Making a bootstrap see the offset charge of a loop of four Josephson junctions

Superconducting islands 1, 2 and 3 and the ground, 0, are joined by the junctions 1–0, 1–3 (two pairs at a time), 2–0 and 2–3 (flux phase π). A junction of the default area, 1, has capacitance C and Josephson energy 1, in units of e²/2C. A further capacitance 2C joins 1–3. H = 4(n − g)ᵀc⁻¹(n − g) + V, where c is the capacitance matrix in units of C, nⱼ = −i ∂/∂φⱼ counts Cooper pairs, with no cut-off, the offset charges are g = (0.3, 0.25, 0), and
  V = −cos φ₁ − cos φ₂ + cos(φ₂ − φ₃) − cos(2φ₁ − 2φ₃).
Bound the ground energy E₀.

Bounds, including those on the charging energy, ε and the shift, are rounded outwards (lower ones down, upper ones up). Gaps and percentages come from the printed numbers.

Here c = [4, 0, −3; 0, 2, −1; −3, −1, 4], so the charging energy at g = 0 is 2.8n₁² + 2.4n₁n₂ + 4.8n₁n₃ + 2.8n₂² + 3.2n₂n₃ + 3.2n₃². With the offsets it is 2.8n₁² + 2.4n₁n₂ + 4.8n₁n₃ + 2.8n₂² + 3.2n₂n₃ + 3.2n₃² − 2.28n₁ − 2.12n₂ − 2.24n₃ + 0.607. With uⱼ = exp(iφⱼ), n − g has the same commutators as n, so squares alone can't prove more than the ground energy at g = 0. But charges are integers, which makes each of these products P nonnegative:
  n₁(n₁ − 1), n₂(n₂ − 1), n₃(n₃ − 1), (n₁ + n₂)(n₁ + n₂ − 1), (n₁ + n₃)(n₁ + n₃ − 1), (n₂ + n₃)(n₂ + n₃ − 1), (n₁ − n₃)(n₁ − n₃ − 1), (n₁ − n₂)(n₁ − n₂ − 1), (n₂ − n₃)(n₂ − n₃ − 1), (n₁ + n₂ + n₃)(n₁ + n₂ + n₃ − 1)

Subtracting
  0.1n₂(n₂ − 1) + 0.3(n₁ + n₃)(n₁ + n₃ − 1) + 0.8(n₁ + n₂ + n₃)(n₁ + n₂ + n₃ − 1)
leaves the charging energy 1.7n₁² + 0.8n₁n₂ + 2.6n₁n₃ + 1.9n₂² + 1.6n₂n₃ + 2.1n₃² − 1.18n₁ − 1.22n₂ − 1.14n₃ + 0.607, which is at least 0.2791 for all real n. Its offset can only raise the energy, so E₀ ≥ 0.2791 + min ε, where ε is the local energy of any exp F under 1.7n₁² + 0.8n₁n₂ + 2.6n₁n₃ + 1.9n₂² + 1.6n₂n₃ + 2.1n₃² + V. Take
  F = 0.41 cos φ₁ + 0.37 cos φ₂ − 0.24 cos(φ₂ − φ₃) + 0.16 cos(2φ₁ − 2φ₃)
  ∂₁F = −0.41 sin φ₁ − 0.32 sin(2φ₁ − 2φ₃)
  ∂₂F = −0.37 sin φ₂ + 0.24 sin(φ₂ − φ₃)
  ∂₃F = −0.24 sin(φ₂ − φ₃) + 0.32 sin(2φ₁ − 2φ₃)
  ε = −0.4035 − 0.303 cos φ₁ − 0.297 cos φ₂ + 0.09768 cos φ₃ + 0.142885 cos 2φ₁ + 0.06068 cos(φ₁ + φ₂) − 0.06068 cos(φ₁ − φ₂) + 0.130055 cos 2φ₂ + 0.424 cos(φ₂ − φ₃) + 0.08856 cos(φ₁ + φ₂ − φ₃) − 0.05248 cos(φ₁ − 2φ₃) − 0.08856 cos(φ₁ − φ₂ + φ₃) − 0.09768 cos(2φ₂ − φ₃) − 0.232 cos(2φ₁ − 2φ₃) + 0.03072 cos(2φ₁ − φ₂ − φ₃) + 0.06912 cos(2φ₂ − 2φ₃) + 0.05248 cos(3φ₁ − 2φ₃) − 0.04736 cos(2φ₁ + φ₂ − 2φ₃) + 0.04736 cos(2φ₁ − φ₂ − 2φ₃) − 0.03072 cos(2φ₁ + φ₂ − 3φ₃) + 0.06144 cos(4φ₁ − 4φ₃)
A sum of squares proves ε ≥ −1.48, so E₀ ≥ −1.2009. On the charge states (0, −1, 1), (0, 0, 0), (0, 0, 1), (0, 1, 0), (1, 0, 0), (1, 1, −1),
  H = [3.287, 0.5, −0.5, 0, 0, 0; 0.5, 0.607, 0, −0.5, −0.5, 0; −0.5, 0, 1.567, 0.5, 0, 0; 0, −0.5, 0.5, 1.287, 0, 0; 0, −0.5, 0, 0, 1.127, 0.5; 0, 0, 0, 0, 0.5, 1.647],
and the vector (−0.19, 1, −0.21, 0.48, 0.52, −0.16) gives E₀ ≤ 0.02.

Level L imposes ⟨O†O⟩ ≥ 0 on products of up to L of V's exponentials, or up to L − 1 and one charge, and ⟨O†PO⟩ ≥ 0 on products of up to L − 1. The duals are checked exactly. The gap is the distance to the best upper bound, relative to the shift E₀(g) − E₀(0) ≈ 0.274.

L | free moments | lower bound without P | with P | gap | seconds
1 | 41 | −1.22 | −1.13 | 2.8 | 0.06
2 | 468 | −0.6882 | −0.4571 | 0.35 | 17

A trial state with all |nⱼ| ≤ 9 gives E₀ ≤ −0.361. At g = 0, the last bound without P and a similar trial state put E₀(0) in [−0.6882, −0.6353], so the shift lies in [0.178, 0.328]. At level 2 the heaviest term with P is about 0.83 O†PO, with P = (n₁ + n₂ + n₃)(n₁ + n₂ + n₃ − 1) and O ≈ 1 − 0.1u₁ − 0.1u₂ − 0.1u₂⁻¹ − 0.1u₁⁻¹, rounded to tenths and without any smaller terms.

kept at level 2 (selected cases) | lower bound | part of the full gain
no P | −0.6882 | 0%
only ⟨P⟩ ≥ 0 | −0.6230 | 28.2%
only single islands' P | −0.5969 | 39.5%
only P = n₁(n₁ − 1) | −0.6544 | 14.6%
only P = n₂(n₂ − 1) | −0.6268 | 26.6%
only P = n₃(n₃ − 1) | −0.6882 | 0%
only P = (n₁ + n₂)(n₁ + n₂ − 1) | −0.6712 | 7.4%
only P = (n₁ + n₃)(n₁ + n₃ − 1) | −0.6018 | 37.4%
only P = (n₂ + n₃)(n₂ + n₃ − 1) | −0.6645 | 10.3%
only P = (n₁ + n₂ + n₃)(n₁ + n₂ + n₃ − 1) | −0.5471 | 61.1%
everything | −0.4571 | 100%

The last optimum without P has ⟨n⟩ = g, and its least ⟨P⟩ is ⟨(n₁ + n₂ + n₃)(n₁ + n₂ + n₃ − 1)⟩ = −0.11, which no integer charge allows.

As the first offset varies, with the products P shifted to follow it:

g₁ | E₀, from level 2 and a trial state
0 | [−0.602, −0.528]
0.2 | [−0.509, −0.421]
0.4 | [−0.44, −0.33]
0.6 | [−0.518, −0.418]
0.8 | [−0.610, −0.528]